A lower bound worked in full for triplet PH₂⁺ with P–H1 at 1.7 Å, (4e, 4o)

The model geometry, chosen for the triplet, is C2v, with these bond lengths in Å: each P–H 1.42. Angle: H1–P–H2 123°. From there P–H1 is set to 1.7 Å, the pieces moving rigidly. H is the Coulomb Hamiltonian of 4 electrons in the 4 natural orbitals of a ³A″ CASSCF/cc-pVDZ solution, with 6 inner orbitals (5 a′, 1 a″) kept full.

Orbitals (Cs labels; main atomic weights):
1 (a′): σ(P–H1); P 3p 37%, H1 1s 35%
2 (a′): on P; P 3p 67%, P 3s 18%
3 (a″): P 3pπ
4 (a′): σ*(P–H1); H1 1s 54%, P 3p 34%

With E_pq = Σ_σ a†_pσ a_qσ, and leaving out the constant energy of the nuclei and inner orbitals, H = Σ h_pq E_pq + ½ Σ (pq|rs)(E_pq E_rs − δ_qr E_ps). The integrals below, rounded to whole millihartrees (mEh), define this finite model, whose lower bounds say nothing about the continuum. Those not related to them by permutation symmetry are zero.
h₁₁ = −2062, h₂₂ = −1803, h₃₃ = −1742, h₄₄ = −1545, h₁₂ = −34, h₁₄ = −106, h₂₄ = −9
(11|11) = 512, (22|22) = 464, (33|33) = 447, (44|44) = 539, (11|22) = 361, (11|33) = 364, (11|44) = 495, (22|33) = 397, (22|44) = 357, (33|44) = 352
(12|12) = 47, (13|13) = 32, (14|14) = 120, (23|23) = 41, (24|24) = 47, (34|34) = 21
(11|12) = −38, (11|14) = −12, (11|24) = 44, (12|14) = 44, (12|22) = 42, (12|24) = −24, (12|33) = 29, (12|44) = −57, (13|23) = 20, (13|34) = 22, (14|22) = 40, (14|24) = −52, (14|33) = 69, (14|44) = −59, (22|24) = −36, (23|34) = 5, (24|33) = −24, (24|44) = 54

Enclose its lowest triplet energy E by a trial state and a certificate short enough to check.

Energy bounds are rounded outwards (lower ones down, upper ones up), and floors on eigenvalues and the certificate's constant are rounded down. Gaps come from the printed energies.

The determinant Φ with occupations |2110⟩ and parallel open spins has E₀ = 2h₁₁ + h₂₂ + h₃₃ + (11|11) + 2(11|22) + 2(11|33) + (22|33) − (12|12) − (13|13) − (23|23) = −5430. These orthogonal functions have its spin:
E₄₁²Φ/2, with coupling to Φ (14|14) = 120, lies −2h₁₁ + 2h₄₄ − (11|11) + (44|44) − 2(11|22) − 2(11|33) + 2(22|44) + 2(33|44) + (12|12) + (13|13) − (24|24) − (34|34) = 1040 above it
E₄₁E₄₂Φ, with coupling to Φ (14|24) = −52, lies −h₁₁ − h₂₂ + 2h₄₄ − (11|11) + (44|44) − 2(11|22) − (11|33) + 2(11|44) − (22|33) + 2(33|44) + (12|12) − (14|14) + (23|23) − (34|34) = 960 above it
E₂₁E₄₁Φ, with coupling to Φ (12|14) = 44
E₄₃E₃₁Φ, with squared norm 2 and coupling to Φ h₁₄ + (11|14) + (13|34) + (14|22) + (14|33) = 13
On Φ and these, H − E₀ has the lower triangle [0; 120, 1040; −52, 87, 960; 44, −15, 24, 752; 13, −76, 11, −72, 916]. The coefficients 1, −0.12, 0.07, −0.06, −0.03 give E ≤ −5430 − 21.6602/1.0247 ≤ −5451.13. Full CI, which is numerically exact, gives E ≤ −5452.897, so the correlation energy E₀ − E is 22.897 mEh.

On 4 electrons, H is a sum over pairs of K = (h + h′)/3 + v, where h and h′ act on the pair's two electrons and v is their repulsion. A triplet has on average 2 singlet and 4 triplet pairs. Each costs at least K's lowest eigenvalue for its spin (the D condition). The normalized pair 11 has 2×(−2062)/3 + 512 = −862.7, and 12 has (−2062 − 1803)/3 + 361 ± 47. Here are K's blocks, as rounded lower triangles, each with a floor on its eigenvalues that was proved by exact elimination.
Singlet 11, 12, 14, 22, 24, 33, 44: [−862.7; −69.8, −880.3; −66.9, 85.0, −587.3; 47.0, 43.4, −33.9, −738.0; 62.2, −19.3, −120.3, −55.2, −712.0; 32.0, 28.3, 31.1, 41.0, 7.1, −714.3; 120.0, −73.5, −133.4, 47.0, 72.1, 21.0, −491.0] ≥ −975.8
Singlet 13, 23, 34: [−872.0; 37.7, −743.7; 55.7, −22.0, −722.7] ≥ −902.1
Triplet 12, 14, 24: [−974.3; −3.0, −827.3; −28.7, −16.3, −806.0] ≥ −979.3
Triplet 13, 23, 34: [−936.0; −2.3, −825.7; −11.7, 32.0, −764.7] ≥ −936.8
So E ≥ −2×975.8 − 4×979.3 = −5868.8, a gap of 1816% of the correlation energy.

Holes give the Q condition. The full shell has the Fock elements F₁₁ = −2062 + 512 + 2×361 − 47 + 2×364 − 32 + 2×495 − 120 = 691, F₂₂ = −1803 + 464 + 2×361 − 47 + 2×397 − 41 + 2×357 − 47 = 756, F₃₃ = −1742 + 447 + 2×364 − 32 + 2×397 − 41 + 2×352 − 21 = 837, F₄₄ = −1545 + 539 + 2×495 − 120 + 2×357 − 47 + 2×352 − 21 = 1214, F₁₂ = −54 and F₁₄ = 43, and the energy tr(h + F) = −3654. Its 4 holes have −F for h and the same repulsion, and form 2 singlet and 4 triplet pairs.
Singlet 11, 12, 14, 22, 24, 33, 44: [51.3; −28.3, −74.3; −37.2, 88.0, −20.0; 47.0, 84.9, −33.9, −40.0; 62.2, 1.7, −91.0, −50.9, −252.7; 32.0, 28.3, 31.1, 41.0, 7.1, −111.0; 120.0, −73.5, −103.7, 47.0, 76.4, 21.0, −270.3] ≥ −376.3
Singlet 13, 23, 34: [−113.3; 67.0, −93.0; 76.7, −19.0, −310.7] ≥ −343.7
Triplet 12, 14, 24: [−168.3; 0, −260.0; −49.7, 13.0, −346.7] ≥ −361.2
Triplet 13, 23, 34: [−177.3; 27.0, −175.0; −32.7, 29.0, −352.7] ≥ −364.6
So E ≥ −3654 − 2×376.3 − 4×364.6 = −5865.0, a gap of 1800%.

Subtracting squares first does better. Let γ_pq = ⟨E_pq⟩ and Γ_pq,rs = Σ_στ ⟨a†_pσ a†_qτ a_sτ a_rσ⟩ = Γ_qp,sr = Γ_rs,pq in a real state, so that ⟨H⟩ = Σ h_pq γ_pq + ½ Σ (pr|qs) Γ_pq,rs. ‖B‖² is ⟨B†B⟩ summed over any spin components, P†_pq = a†_p↑a†_q↓ + a†_q↑a†_p↓ (one term if p = q), T†_pq creates a normalized triplet pair, and σ_pq = a†_p σ a_q with Pauli's matrices.
s₁ = ‖P†₂₂ + 0.23P†₁₁ + 0.2P†₁₂‖² = 1.1329 − 0.0929γ₁₁ − 1.04γ₂₂ − 0.492γ₁₂ + 0.02645Γ₁₁,₁₁ + 0.04Γ₁₂,₁₂ + 0.04Γ₁₂,₂₁ + 0.5Γ₂₂,₂₂ + 0.092Γ₁₁,₁₂ + 0.23Γ₁₁,₂₂ + 0.4Γ₁₂,₂₂
s₂ = ‖P†₁₁ − 0.3P†₁₂ + 0.17P†₄₄ + 0.1P†₂₄‖² = 1.2289 − 1.09γ₁₁ − 0.1γ₂₂ − 0.0389γ₄₄ + 0.6γ₁₂ + 0.06γ₁₄ − 0.034γ₂₄ + 0.5Γ₁₁,₁₁ + 0.09Γ₁₂,₁₂ + 0.09Γ₁₂,₂₁ + 0.01Γ₂₄,₂₄ + 0.01Γ₂₄,₄₂ + 0.01445Γ₄₄,₄₄ − 0.6Γ₁₁,₁₂ + 0.2Γ₁₁,₂₄ + 0.17Γ₁₁,₄₄ − 0.06Γ₁₂,₂₄ − 0.06Γ₁₂,₄₂ − 0.102Γ₁₂,₄₄ + 0.034Γ₂₄,₄₄
s₃ = ‖P†₁₄ + 0.88P†₁₂ − 0.08P†₂₄ − 0.08P†₄₄‖² = 3.568 − 1.7744γ₁₁ − 0.7808γ₂₂ − 1.0128γ₄₄ + 0.16γ₁₂ + 0.3008γ₁₄ − 1.7728γ₂₄ + 0.7744Γ₁₂,₁₂ + 0.7744Γ₁₂,₂₁ + Γ₁₄,₁₄ + Γ₁₄,₄₁ + 0.0064Γ₂₄,₂₄ + 0.0064Γ₂₄,₄₂ + 0.0032Γ₄₄,₄₄ + 1.76Γ₁₂,₁₄ − 0.1408Γ₁₂,₂₄ + 1.76Γ₁₂,₄₁ − 0.1408Γ₁₂,₄₂ − 0.1408Γ₁₂,₄₄ − 0.16Γ₁₄,₂₄ − 0.16Γ₁₄,₄₂ − 0.16Γ₁₄,₄₄ + 0.0128Γ₂₄,₄₄
s₄ = ‖E₃₄ + 0.81E₁₃ + 0.23E₃₁ + 0.16E₄₃‖² = 0.0529γ₁₁ + 0.6817γ₃₃ + γ₄₄ + 0.46γ₁₄ + 0.709Γ₁₃,₃₁ + 1.0256Γ₃₄,₄₃ + 0.3726Γ₁₁,₃₃ + 0.7192Γ₁₃,₃₄ + 1.6936Γ₁₄,₃₃ + 0.32Γ₃₃,₄₄
s₅ = ‖P†₁₄ − 0.79P†₁₁ − 0.14P†₄₄‖² = 2.6437 − 1.6241γ₁₁ − 1.0196γ₄₄ + 1.86γ₁₄ + 0.31205Γ₁₁,₁₁ + Γ₁₄,₁₄ + Γ₁₄,₄₁ + 0.0098Γ₄₄,₄₄ − 1.58Γ₁₁,₁₄ + 0.1106Γ₁₁,₄₄ − 0.28Γ₁₄,₄₄
s₆ = ‖P†₂₃ + 0.62P†₁₃ + 0.09P†₃₄‖² = 2.785 − 0.3844γ₁₁ − γ₂₂ − 1.3925γ₃₃ − 0.0081γ₄₄ − 1.24γ₁₂ − 0.1116γ₁₄ − 0.18γ₂₄ + 0.3844Γ₁₃,₁₃ + 0.3844Γ₁₃,₃₁ + Γ₂₃,₂₃ + Γ₂₃,₃₂ + 0.0081Γ₃₄,₃₄ + 0.0081Γ₃₄,₄₃ + 1.24Γ₁₃,₂₃ + 1.24Γ₁₃,₃₂ + 0.1116Γ₁₃,₃₄ + 0.1116Γ₁₃,₄₃ + 0.18Γ₂₃,₃₄ + 0.18Γ₂₃,₄₃
s₇ = ‖T†₁₄ + 0.66T†₁₂ − 0.04T†₂₄‖² = 4.3116 − 2.1534γ₁₁ − 0.6558γ₂₂ − 1.5024γ₄₄ + 0.12γ₁₂ − 0.0792γ₁₄ − 1.98γ₂₄ + 0.2178Γ₁₂,₁₂ − 0.2178Γ₁₂,₂₁ + 0.5Γ₁₄,₁₄ − 0.5Γ₁₄,₄₁ + 0.0008Γ₂₄,₂₄ − 0.0008Γ₂₄,₄₂ + 0.66Γ₁₂,₁₄ − 0.0264Γ₁₂,₂₄ − 0.66Γ₁₂,₄₁ + 0.0264Γ₁₂,₄₂ − 0.04Γ₁₄,₂₄ + 0.04Γ₁₄,₄₂
s₈ = ‖P†₃₃ + 0.76P†₁₂ + 0.55P†₁₁‖² = 2.4577 − 0.8801γ₁₁ − 0.5776γ₂₂ − γ₃₃ − 0.836γ₁₂ + 0.15125Γ₁₁,₁₁ + 0.5776Γ₁₂,₁₂ + 0.5776Γ₁₂,₂₁ + 0.5Γ₃₃,₃₃ + 0.836Γ₁₁,₁₂ + 0.55Γ₁₁,₃₃ + 1.52Γ₁₂,₃₃
s₉ = ‖P†₁₃ − 0.64P†₂₃ + 0.2P†₃₄‖² = 2.8992 − γ₁₁ − 0.4096γ₂₂ − 1.4496γ₃₃ − 0.04γ₄₄ + 1.28γ₁₂ − 0.4γ₁₄ + 0.256γ₂₄ + Γ₁₃,₁₃ + Γ₁₃,₃₁ + 0.4096Γ₂₃,₂₃ + 0.4096Γ₂₃,₃₂ + 0.04Γ₃₄,₃₄ + 0.04Γ₃₄,₄₃ − 1.28Γ₁₃,₂₃ − 1.28Γ₁₃,₃₂ + 0.4Γ₁₃,₃₄ + 0.4Γ₁₃,₄₃ − 0.256Γ₂₃,₃₄ − 0.256Γ₂₃,₄₃
s₁₀ = ‖σ₄₄ + 0.41σ₂₄‖² = 3.5043γ₄₄ − 0.3362Γ₂₄,₂₄ − 0.1681Γ₂₄,₄₂ − 3Γ₄₄,₄₄ − 2.46Γ₂₄,₄₄

In ⟨H⟩ − 177.2s₁ − 201s₂ − 56s₃ − 41s₄ − 67.6s₅ − 48s₆ − 41.1s₇ − 27s₈ − 16s₉ − 34s₁₀, these coefficients change:
constant: −1.1329×177.2 − 1.2289×201 − 3.568×56 − 2.6437×67.6 − 2.785×48 − 4.3116×41.1 − 2.4577×27 − 2.8992×16 ≥ −1249.92
γ₁₁: −2062 + 0.0929×177.2 + 1.09×201 + 1.7744×56 − 0.0529×41 + 1.6241×67.6 + 0.3844×48 + 2.1534×41.1 + 0.8801×27 + 16 ≈ −1472.74
γ₂₂: −1803 + 1.04×177.2 + 0.1×201 + 0.7808×56 + 48 + 0.6558×41.1 + 0.5776×27 + 0.4096×16 ≈ −1457.79
γ₃₃: −1742 − 0.6817×41 + 1.3925×48 + 27 + 1.4496×16 ≈ −1652.92
γ₄₄: −1545 + 0.0389×201 + 1.0128×56 − 41 + 1.0196×67.6 + 0.0081×48 + 1.5024×41.1 + 0.04×16 − 3.5043×34 ≈ −1508.91
γ₁₂: −68 + 0.492×177.2 − 0.6×201 − 0.16×56 + 1.24×48 − 0.12×41.1 + 0.836×27 − 1.28×16 ≈ −53.7
γ₁₄: −212 − 0.06×201 − 0.3008×56 − 0.46×41 − 1.86×67.6 + 0.1116×48 + 0.0792×41.1 + 0.4×16 ≈ −370.49
γ₂₄: −18 + 0.034×201 + 1.7728×56 + 0.18×48 + 1.98×41.1 − 0.256×16 ≈ 174.03
Γ₁₁,₁₁: 256 − 0.02645×177.2 − 0.5×201 − 0.31205×67.6 − 0.15125×27 ≈ 125.63
Γ₁₂,₁₂: 361 − 0.04×177.2 − 0.09×201 − 0.7744×56 − 0.2178×41.1 − 0.5776×27 ≈ 267.91
Γ₁₂,₂₁: 47 − 0.04×177.2 − 0.09×201 − 0.7744×56 + 0.2178×41.1 − 0.5776×27 ≈ −28.19
Γ₁₃,₁₃: 364 − 0.3844×48 − 16 ≈ 329.55
Γ₁₃,₃₁: 32 − 0.709×41 − 0.3844×48 − 16 ≈ −31.52
Γ₁₄,₁₄: 495 − 56 − 67.6 − 0.5×41.1 = 350.85
Γ₁₄,₄₁: 120 − 56 − 67.6 + 0.5×41.1 = 16.95
Γ₂₂,₂₂: 232 − 0.5×177.2 = 143.4
Γ₂₃,₂₃: 397 − 48 − 0.4096×16 ≈ 342.45
Γ₂₃,₃₂: 41 − 48 − 0.4096×16 ≈ −13.55
Γ₂₄,₂₄: 357 − 0.01×201 − 0.0064×56 − 0.0008×41.1 + 0.3362×34 ≈ 366.03
Γ₂₄,₄₂: 47 − 0.01×201 − 0.0064×56 + 0.0008×41.1 + 0.1681×34 ≈ 50.38
Γ₃₃,₃₃: 223.5 − 0.5×27 = 210
Γ₃₄,₃₄: 352 − 0.0081×48 − 0.04×16 ≈ 350.97
Γ₃₄,₄₃: 21 − 1.0256×41 − 0.0081×48 − 0.04×16 ≈ −22.08
Γ₄₄,₄₄: 269.5 − 0.01445×201 − 0.0032×56 − 0.0098×67.6 + 3×34 ≈ 367.75
Γ₁₁,₁₂: −76 − 0.092×177.2 + 0.6×201 − 0.836×27 ≈ 5.73
Γ₁₁,₁₄: −24 + 1.58×67.6 ≈ 82.81
Γ₁₁,₂₂: 47 − 0.23×177.2 ≈ 6.24
Γ₁₁,₂₄: 88 − 0.2×201 = 47.8
Γ₁₁,₃₃: 32 − 0.3726×41 − 0.55×27 ≈ 1.87
Γ₁₁,₄₄: 120 − 0.17×201 − 0.1106×67.6 ≈ 78.35
Γ₁₂,₁₄: 88 − 1.76×56 − 0.66×41.1 ≈ −37.69
Γ₁₂,₂₂: 84 − 0.4×177.2 = 13.12
Γ₁₂,₂₄: −48 + 0.06×201 + 0.1408×56 + 0.0264×41.1 ≈ −26.97
Γ₁₂,₃₃: 40 − 1.52×27 = −1.04
Γ₁₂,₄₁: 88 − 1.76×56 + 0.66×41.1 ≈ 16.57
Γ₁₂,₄₂: 80 + 0.06×201 + 0.1408×56 − 0.0264×41.1 ≈ 98.86
Γ₁₂,₄₄: −104 + 0.102×201 + 0.1408×56 ≈ −75.61
Γ₁₃,₂₃: 58 − 1.24×48 + 1.28×16 = 18.96
Γ₁₃,₃₂: 40 − 1.24×48 + 1.28×16 = 0.96
Γ₁₃,₃₄: 44 − 0.7192×41 − 0.1116×48 − 0.4×16 ≈ 2.76
Γ₁₃,₄₃: 138 − 0.1116×48 − 0.4×16 ≈ 126.24
Γ₁₄,₂₄: −114 + 0.16×56 + 0.04×41.1 ≈ −103.4
Γ₁₄,₃₃: 44 − 1.6936×41 ≈ −25.44
Γ₁₄,₄₂: −104 + 0.16×56 − 0.04×41.1 ≈ −96.68
Γ₁₄,₄₄: −118 + 0.16×56 + 0.28×67.6 ≈ −90.11
Γ₂₃,₃₄: 10 − 0.18×48 + 0.256×16 ≈ 5.46
Γ₂₃,₄₃: −48 − 0.18×48 + 0.256×16 ≈ −52.54
Γ₂₄,₄₄: 108 − 0.034×201 − 0.0128×56 + 2.46×34 ≈ 184.09
Γ₃₃,₄₄: 21 − 0.32×41 = 7.88
Sharing each, unrounded, among its equal moments gives new integrals, and a new K.
Singlet 11, 12, 14, 22, 24, 33, 44: [−730.56; −8.61, −737.12; −28.77, 18.45, −626.08; 6.24, −3.38, −33.94, −685.06; 33.80, −25.80, −108.99, −9.89, −572.49; 1.87, −0.74, −17.99, 41.00, 7.07, −681.94; 78.35, −53.47, −151.04, 47.00, 171.19, 7.88, −270.43] ≥ −744.25
Singlet 13, 23, 34: [−743.86; 1.01, −708.01; 2.75, 5.46, −725.05] ≥ −744.26
Triplet 12, 14, 24: [−680.75; 1.88, −659.98; −1.17, −12.31, −673.25] ≥ −680.93
Triplet 13, 23, 34: [−680.82; 0.05, −680.90; 0.00, −0.01, −680.89] ≥ −680.93
So E ≥ −1249.92 − 2×744.26 − 4×680.93 = −5462.16, a gap of 40%, and with the short trial state −5462.16 ≤ E ≤ −5451.13.

What each square buys, with the weights optimized afresh each time:
square | E ≥ with those up to it | E ≥ with all but it
s₁ | −5751 | −5575.2
s₂ | −5695 | −5636.6
s₃ | −5627.0 | −5571.4
s₄ | −5566.5 | −5492.5
s₅ | −5508.9 | −5537.4
s₆ | −5503.1 | −5502.4
s₇ | −5487.7 | −5493.8
s₈ | −5478.2 | −5480.7
s₉ | −5469.4 | −5472.0
s₁₀ | −5461.4 | −5469.4

A semidefinite program over all squares of aa, a†a† and a†a (DQG) certifies −5455.33 (a gap of 11%, in 0.06 s). Adding T1 and T2′, the sums of two squares of cubic operators whose three-electron terms cancel, gives −5452.901 (a gap of 0.017%, in 0.2 s).